Diamagnetism and the Landau bound combined

(a) A particle in the plane has H = Π² + V, where Π = p − A and ħ = 2m = 1. The field curl A is B = 3r² + 1, and V = r⁴/2 + r²/2. Enclose its lowest energy E₀ over all angular momenta.
(b) As in (a), with B = 3r² + 2.
(c) As in (a), with B = 3r² + 6.

Bounds are rounded outwards (lower ones down, upper ones up). Gaps and percentages come from the rounded numbers as printed.

(a) As [Π₁, Π₂] = iB, Π² − B is a square. By the diamagnetic inequality also Π² ≥ div W − W² for any radial field W, with div W = W′ + W/r. Mixing them in shares θ and 1 − θ gives H ≥ U = V + θB + (1 − θ)(div W − W²).

θ = 1 has U = r⁴/2 + 7r²/2 + 1, and so E₀ ≥ 1.

θ = 0 with W = r²/12 + 7r/6 has
  U = r⁴/2 + r²/2 + (−r⁴/144 − 7r³/36 − 49r²/36 + r/4 + 7/3) = 71r⁴/144 − 7r³/36 − 31r²/36 + r/4 + 7/3
  U − 2 = 71r⁴/144 − 7r³/36 − 31r²/36 + r/4 + 1/3 = (r − 1)²(71r²/144 + 19r/24 + 7/48) + (1/12)(r − 3/2)² ≥ 0
so E₀ ≥ 2.

θ = 1/2 with W = 9r/4 has
  U = r⁴/2 + r²/2 + (1/2)(3r² + 1) + (1/2)(9/2 − 81r²/16) = r⁴/2 − 17r²/32 + 11/4
  U − 13/5 = r⁴/2 − 17r²/32 + 3/20 = (1/2)(r² − 17/32)² + 91/10240 ≥ 0
so E₀ ≥ 13/5 = 2.6.

Upper bound. Take A azimuthal, of size 3r³/4 + r/2. Radial states see the potential 9r⁶/16 + 5r⁴/4 + 3r²/4. The state ψ = e^(−ar²/2) has ⟨rⁿ⁺²⟩/⟨rⁿ⟩ = (n + 2)/(2a), and kinetic energy a. So ⟨H⟩ = a + 27/(8a³) + 5/(2a²) + 3/(4a), which has a minimum near a = 2.24, and a = 7/3 gives E₀ ≤ 7/3 + 729/2744 + 45/98 + 9/28 = 27821/8232 < 3.38.

So 2.60 ≤ E₀ ≤ 3.38, a gap of 27% of ⟨Π²⟩ (2.87). Numerically (uncertified) E₀ ≈ 3.305. On the same scale the lower bounds 1.00, 2.00 and 2.60 miss it by 80%, 45% and 25%, and the upper by 2.6%.

(b) θ = 1 has U = r⁴/2 + 7r²/2 + 2, and so E₀ ≥ 2.

θ = 0 with W = r²/4 + r has
  U = r⁴/2 + r²/2 + (−r⁴/16 − r³/2 − r² + 3r/4 + 2) = 7r⁴/16 − r³/2 − r²/2 + 3r/4 + 2
  U − 2 = 7r⁴/16 − r³/2 − r²/2 + 3r/4 = r(r − 1)²(7r/16 + 21/64) + (3/64)r(r − 3)² ≥ 0
so E₀ ≥ 2.

θ = 2/3 with W = 3r has
  U = r⁴/2 + r²/2 + (2/3)(3r² + 2) + (1/3)(6 − 9r²) = r⁴/2 − r²/2 + 10/3
  U − 77/24 = r⁴/2 − r²/2 + 1/8 = (1/2)(r² − 1/2)² ≥ 0
so E₀ ≥ 77/24 > 3.20.

Upper bound. Take A azimuthal, of size 3r³/4 + r. Radial states see the potential 9r⁶/16 + 2r⁴ + 3r²/2. The state ψ = e^(−ar²/2) has ⟨rⁿ⁺²⟩/⟨rⁿ⟩ = (n + 2)/(2a), and kinetic energy a. So ⟨H⟩ = a + 27/(8a³) + 4/a² + 3/(2a), which has a minimum near a = 2.51, and a = 5/2 gives E₀ ≤ 5/2 + 27/125 + 16/25 + 3/5 = 989/250 < 3.96.

So 3.20 ≤ E₀ ≤ 3.96, a gap of 21% of ⟨Π²⟩ (3.54). Numerically (uncertified) E₀ ≈ 3.902. On the same scale the lower bounds 2.00, 2.00 and 3.20 miss it by 54%, 54% and 20%, and the upper by 1.6%.

(c) θ = 1 has U = r⁴/2 + 7r²/2 + 6, and so E₀ ≥ 6.

θ = 0 with W = r has
  U = r⁴/2 + r²/2 + (2 − r²) = r⁴/2 − r²/2 + 2
  U − 15/8 = r⁴/2 − r²/2 + 1/8 = (1/2)(r² − 1/2)² ≥ 0
so E₀ ≥ 15/8 = 1.875.

θ = 9/10 with W = 6r − r²/2 has
  U = r⁴/2 + r²/2 + (9/10)(3r² + 6) + (1/10)(−r⁴/4 + 6r³ − 36r² − 3r/2 + 12) = 19r⁴/40 + 3r³/5 − 2r²/5 − 3r/20 + 33/5
  U − 13/2 = 19r⁴/40 + 3r³/5 − 2r²/5 − 3r/20 + 1/10 = (r − 1/2)²(19r²/40 + r + 2/5) + 3r³/40 + 13r²/160 ≥ 0
so E₀ ≥ 13/2 = 6.5.

Upper bound. Take A azimuthal, of size 3r³/4 + 3r. Radial states see the potential 9r⁶/16 + 5r⁴ + 19r²/2. The state ψ = e^(−ar²/2) has ⟨rⁿ⁺²⟩/⟨rⁿ⟩ = (n + 2)/(2a), and kinetic energy a. So ⟨H⟩ = a + 27/(8a³) + 10/a² + 19/(2a), which has a minimum near a = 3.91, and a = 4 gives E₀ ≤ 4 + 27/512 + 5/8 + 19/8 = 3611/512 < 7.053.

So 6.500 ≤ E₀ ≤ 7.053, a gap of 8.1% of ⟨Π²⟩ (6.84). Numerically (uncertified) E₀ ≈ 7.0326. On the same scale the lower bounds 6.000, 1.875 and 6.500 miss it by 15%, 75% and 7.8%, and the upper by 0.30%.